Moment hierarchy for the mixed-spin (5/2, 1/2) Heisenberg model on the centred pyrochlore lattice, J = (1, 0.5)

Spins 5/2 (A sites) and 1/2 (B sites) sit on the infinite centred pyrochlore lattice (an extra site inside every tetrahedron). Its 3D cell has six sites (A1 to A4, B1, B2), and A2(0,1,0) is A2 shifted by (0,1,0) cells. Each cell's 20 bonds form two symmetry classes:
class 1, J₁ = 1: A1–A2, A1–A2(0,1,0), A1–A3, A1–A3(1,0,0), A1–A4, A1–A4(0,0,−1), A2–A3, A2–A3(1,−1,0), A2–A4, A2–A4(0,−1,−1), A3–A4, A3–A4(−1,0,−1) (making a connected net)
class 2, J₂ = 0.5: A1–B1, A1–B2, A2–B1(0,−1,0), A2–B2, A3–B1(−1,0,0), A3–B2, A4–B1(0,0,1), A4–B2 (spokes, making a connected net)
H = Σ J Sᵢ·Sⱼ counts each bond once, with ħ = 1. Bound the ground-state energy per site, e.

Bounds and proved ranges are rounded outwards (lower ends down, upper ends up). Gaps and percentages come from the printed numbers.

Let c₁, c₂ be the means of ⟨S·S⟩ over each class. Then e = 2c₁ + (2/3)c₂. Squares give a first bound. Their four-spin terms cancel by S×S = iS, and an unbonded pair is given its extreme S·S.
Let S be B1's spin, and L₂ the sum over A1, A2(0,1,0), A3(1,0,0), A4(0,0,−1). For U = 0.2 S + 1.5 L₂ + iS×L₂ and V = 0.4 + S·L₂,
  0 ≤ U†·U + V² = 0.19 + 3S·L₂ + 3L₂².
On average S·L₂ = 4c₂ and L₂² = 35 + 12c₁, so 36c₁ + 12c₂ ≥ −105.19.
Multiplying by 1/18 gives e ≥ −5.8439.

Any state bounds e from above. These repeat a unit along the given cell vectors, perhaps with commuting or disjoint gates on top, so that interval arithmetic can evaluate them on the infinite lattice.
optimized unit | repeated by | e ≤
six unentangled spins | (1,0,0) (0,1,0) (0,0,1) | −4.1770
six spins with 20 commuting gates exp(−iθSᶻSᶻ), one a bond, in local axes | (1,0,0) (0,1,0) (0,0,1) | −4.7549
two 6-site clusters | (1,0,0) (1,−1,1) (0,1,1) | −4.5315
two 6-site clusters joined by four 2-site gates | (1,0,0) (1,−1,1) (0,1,1) | −4.8529

The matrix ⟨P†Q⟩ over any list of operators is positive semidefinite in every state. A ground state averaged over symmetries keeps its energy, so entries can be equated under translations and 48 point operations, and many vanish or coincide by spin symmetries and time reversal. Optimizing over the remaining entries, or moments, is a semidefinite program, whose dual certificate is verified in interval arithmetic. Lists are centred on A1 and B1, with 1 included, and reach is the sum of an operator's sites' distances from the centre, in bonds. For example, with A1, A2, B1 as sites 0 to 2, the matrix's real part, summed over components, includes
P \ Q | S₀ | S₁ | S₂ | iS₀×S₁ | iS₀×S₂
S₀ | 35/4 | c₁ | c₂ | −c₁ | −c₂
S₁ | c₁ | 35/4 | ⟨S₁·S₂⟩ | c₁ | 0
S₂ | c₂ | ⟨S₁·S₂⟩ | 3/4 | 0 | c₂
iS₀×S₁ | −c₁ | c₁ | 0 | 1225/16 − c₁ − ⟨(S₀·S₁)²⟩ | (35/4)⟨S₁·S₂⟩ − Re⟨(S₀·S₁)(S₀·S₂)⟩
iS₀×S₂ | −c₂ | 0 | c₂ | (35/4)⟨S₁·S₂⟩ − Re⟨(S₀·S₁)(S₀·S₂)⟩ | 35/8 − (1/2)c₂

rung | operators added (how many at each centre) | moments | e ≥ | relative gap to −4.8529 | uncertified c₁, c₂ | seconds
1 | Sᵢ to reach 1 (9+5) | 6 | −5.8647 | 21% | −2.90, −0.09 | <0.1
2 | Sᵢ to reach 3 (99+69) | 72 | −5.8646 | 21% | −2.90, −0.09 | <0.1
3 | Sᵢ·Sⱼ on bonds to reach 4 (80+50) | 195 | −5.8646 | 21% | −2.90, −0.09 | 0.1
4 | Sᵢ×Sⱼ on bonds to reach 3 (44+26) | 290 | −5.3594 | 10% | −2.65, −0.09 | 0.4
5 | rank-2 SᵢSⱼ on bonds to reach 4 (80+50) | 411 | −5.3594 | 10% | −2.65, −0.09 | 0.5
6 | products of spins two steps apart to reach 2 (120+48) | 893 | −5.3426 | 10% | −2.64, −0.09 | 2
7 | three-spin products to reach 2 (112+24) | 1291 | −5.3238 | 9.7% | −2.63, −0.10 | 4
8 | three-spin products to reach 3 (240+104) | 2147 | −5.1843 | 6.8% | −2.56, −0.09 | 10
Rank 2 is the symmetric traceless part of the tensor product, and pairs two steps apart get all three products. Three-spin products live on connected triples, as Sᵢ(Sⱼ·Sₖ) and Sᵢ·(Sⱼ×Sₖ). The levels of a 5-site simplex require 6c₁ + 4c₂ ≥ −17.5, but rungs 1, 2 and 3 have −17.76, −17.76 and −17.76. Rung 4 has −16.26. Here and below, a list inherits the bound of any list that it contains, where that is higher than its own solve gave.

Starting from rung 7's −5.3238, each group of operators is either dropped or extended by one shell, and the extensions' gains were used to choose rung 8:
operators | e ≥ if dropped | next reach (how many) | moments | e ≥ if extended
Sᵢ | −5.3687 | 4 (207+153) | 2038 | −5.3236
Sᵢ·Sⱼ on bonds | −5.3425 | 5 (152+98) | 1575 | −5.3213
Sᵢ×Sⱼ on bonds | −5.3760 | 4 (80+50) | 1291 | −5.3238
rank-2 SᵢSⱼ on bonds | −5.3238 | 5 (152+98) | 2134 | −5.3238
products of spins two steps apart | −5.3456 | 3 (336+192) | 2460 | −5.3212
three-spin products | −5.3426 | 3 (240+104) | 2147 | −5.1843
Dropping Sᵢ×Sⱼ on bonds costs most, 0.0522 or 11% of that rung's gap. Of the extensions that were run, that of three-spin products gains most, 0.1395 or 30% of that rung's gap.

Rung 8 raises the −5.8439 worked out above to −5.1843, with a separate certificate that isn't printed. So −5.1843 ≤ e ≤ −4.8529, which is 0.6759 to 1.0073 below the unentangled state's −4.1770. Minimizing and maximizing a mean under rung 7 and e ≤ −4.8529 bounds it too.
symmetry-averaged mean | rung 8, uncertified | best trial state | proved range
c₁ | −2.561 | −2.402 | −2.647 to −2.293
c₂ | −0.092 | −0.074 | −0.400 to 0.211
S·S on A1–B1(−1,0,0) (2 steps) | −0.001 | not run | −0.336 to 0.382
S·S on A1–A2(1,0,0) (2 steps) | 0.743 | not run | −2.091 to 2.605
S·S on A1–A1(1,−1,0) (3 steps) | −0.306 | not run | ≥ −3.967
S·S on A1–B1(1,−1,0) (3 steps) | −0.024 | not run | −0.679 to 0.654
S·S on A1–B1(1,−1,1) (4 steps) | −0.008 | not run | not run

At other values of J₂, rung 7 and a state with commuting gates, its repeating unit and angles chosen afresh for each row, give these bounds, beside the rung's uncertified means:
J₂ | e ≥ | e ≤ | relative gap | c₁ | c₂ | S·S on A1–B1(−1,0,0)
−0.1 | −5.2935 | −4.7381 | 12% | −2.65 | 0.02 | −0.01
0.1 | −5.2935 | −4.7379 | 12% | −2.65 | −0.02 | 0.01
0.3 | −5.3035 | −4.7437 | 12% | −2.64 | −0.06 | 0.02
0.7 | −5.3544 | −4.7720 | 12% | −2.61 | −0.13 | 0.04
0.9 | −5.3954 | −4.7949 | 13% | −2.59 | −0.17 | 0.04
1.3 | −5.5068 | −4.8678 | 13% | −2.54 | −0.24 | 0.06